Contact forces on a line: energy bounds for ABCD with masses 1 : 2 : 4 : 1

Particles on a continuous line, at zero total momentum, have H = Σpᵢ²/2mᵢ − Σgᵢⱼ δ(xᵢ − xⱼ), with ħ = 1, masses m_A = 1, m_B = 2, m_C = 4 and m_D = 1, and couplings g_AB = 2, g_AC = −1, g_AD = 2, g_BC = 1, g_BD = 1 and g_CD = 2. Bound the bottom E of the spectrum of ABCD, and test its stability.

Bounds given as decimals are rounded outwards (lower ones down, upper ones up), and decimal values of ε down. Percentages come from the printed numbers.

Pairs. If the kinetic energy is shared out as Σaᵢⱼpᵢⱼ², with pᵢⱼ conjugate to xᵢ − xⱼ, each attractive pair contributes at least −g²/4a. With μ the reduced mass, the naive a = 1/(6μ) drops the pairs' overall motion, and Hall and Post's a = (mᵢ + mⱼ)/(2μΣm) does not. Their optimized version also mixes spectators' momenta into each pᵢⱼ (particles are numbered alphabetically). Percentages are gaps to the best upper bound, relative to its size.
The attractive pairs AB, AD, BC, BD and CD get a = (1/4, 1/3, 1/8, 1/4, 5/24) and E ≥ −4 − 3 − 2 − 1 − 24/5 = −74/5 (150%), or a = (9/32, 1/4, 9/32, 9/32, 25/64) and E ≥ −32/9 − 4 − 8/9 − 8/9 − 64/25 = −892/75 (101%). With p₁₂ = (p₁ − p₂)/2 − (11/57)p₃ − (13/114)p₄, p₁₄ = (p₁ − p₄)/2 − (1/68)p₂ − (9/68)p₃, p₂₃ = (p₂ − p₃)/2 + (1/16)p₁ − (11/80)p₄, p₂₄ = (p₂ − p₄)/2 + (1/10)p₁ + (2/55)p₃ and p₃₄ = (p₃ − p₄)/2 + (3/44)p₁ + (15/88)p₂, the shares can be a = (0.51406, 0.56228, 0.21586, 0.25350, 0.44439), rounded down, and E ≥ −8.119 (37%).

Orderings. Cut space into the orderings of the particles, and split each contact's g into shares y and y′ for the two orderings that meet there. In one ordering, give the particles numbers u that step up by y from left to right. Completing the squares |∂ᵢΨ + 2mᵢuᵢΨ|², with Σmu shifted to 0, absorbs those shares and leaves the energy ε = −2[Σmu² − (Σmu)²/Σm], so E ≥ min ε. One choice is y = g/2. Another is Barta's, 2mᵢuᵢ = −∂ᵢ ln ψ for ψ = exp(−Σκᵢⱼ|xᵢ − xⱼ|) with κ = μg, and then ε is ψ's local energy. Mirror images are counted together.
Here κ = 4/3 (AB), −4/5 (AC), 1 (AD), 4/3 (BC), 2/3 (BD) and 8/5 (CD).
ordering | ε for y = g/2 | 2mu from ψ | its ε
ABCD | −111/16 | −23/15, −2/3, −16/15, 49/15 | −6.765
ABDC | −207/16 | −23/15, −2/3, 1/15, 32/15 | −1.858
ACBD | −31/16 | −23/15, −56/15, 2, 49/15 | −694/75
ACDB | −103/16 | −23/15, −56/15, 29/15, 10/3 | −7.565
ADBC | −7 | −23/15, −19/15, 2/3, 32/15 | −2.658
ADCB | −10 | −23/15, −19/15, −8/15, 10/3 | −4.792
BACD | −55/16 | −10/3, 17/15, −16/15, 49/15 | −8.898
BADC | −103/4 | −10/3, 17/15, 1/15, 32/15 | −3.992
BCAD | −7/4 | −10/3, 8/15, −7/15, 49/15 | −8.258
BDAC | −4 | −10/3, −29/15, 47/15, 32/15 | −10.125
CABD | −47/16 | −32/15, −47/15, 2, 49/15 | −886/75
CBAD | −47/4 | −32/15, −2/3, −7/15, 49/15 | −6.125
Halving is limited by BADC, where u = (0, 1, 2, 3) and E ≥ −2[41 − 15²/8] = −103/4 (335%). Barta's choice is limited by CABD, and gives E ≥ −886/75 (100%).

Best shares. Maximizing min ε, with y + y′ ≥ g at each contact, is a convex problem, whose solution is rounded here. The last column compares its multipliers with the orderings' probabilities in the best one-term trial state, each rounded so that they add up to 1.
ordering | y | ε | probability
ABCD | 0.82, 0.19, 1.41 | −6.161 | 0.128 / 0.127
ABDC | 1.12, 0.19, 0.59 | −6.250 | 0.090 / 0.132
ACBD | 0.09, 0.81, 0.95 | −6.130 | 0.083 / 0.073
ACDB | 0.16, 1.21, 0.05 | −6.144 | 0.069 / 0.064
ADBC | 0.74, 0.81, 0.25 | −6.155 | 0.085 / 0.112
ADCB | 0.38, 0.79, 0.75 | −6.184 | 0.089 / 0.095
BACD | 1.18, −0.64, 1.49 | −6.151 | 0.096 / 0.077
BADC | 0.88, 0.12, 0.51 | −6.108 | 0.063 / 0.080
BCAD | 0.85, −0.36, 1.62 | −6.165 | 0.073 / 0.065
BDAC | 0.13, 1.88, −1.16 | −6.222 | 0.068 / 0.046
CABD | −1.09, 1.51, 0.87 | −6.140 | 0.080 / 0.052
CBAD | 0.15, 0.49, 1.26 | −6.113 | 0.076 / 0.077
So E ≥ −6.250, and with six decimals in y, E ≥ −6.162 (4.2%, 0.1 s).

Upper bounds. The state exp(−Σ c × gap between neighbours) is continuous if each rate c depends only on the two groups that the gap separates, and an ordering then has weight Π1/c, as does its mirror image.
Barta's ψ has c = 23/15 (A|BCD), 10/3 (B|ACD), 32/15 (C|ABD), 49/15 (D|ABC), 11/5 (AB|CD), 79/15 (AC|BD) and 14/5 (AD|BC), and the weighted mean of its unrounded ε gives E ≤ −5.405. Rates (2, 3.3, 2.8, 2.9, 2.8, 4.9, 3.3) give −5.797, and a sum of six such terms gives −5.913 (7.2 s).

Result. The same method bounds the fragments, whose energies are the break-up thresholds. For the whole cluster, −6.162 ≤ E ≤ −5.913. The thresholds obey E(ABD) ≥ −3.458, E(BCD) ≥ −3.319, E(CD) + E(AB) ≥ −2.934 and E(ACD) ≥ −2.541, and the rest are no lower than the last, so ABCD is stable by at least 2.4.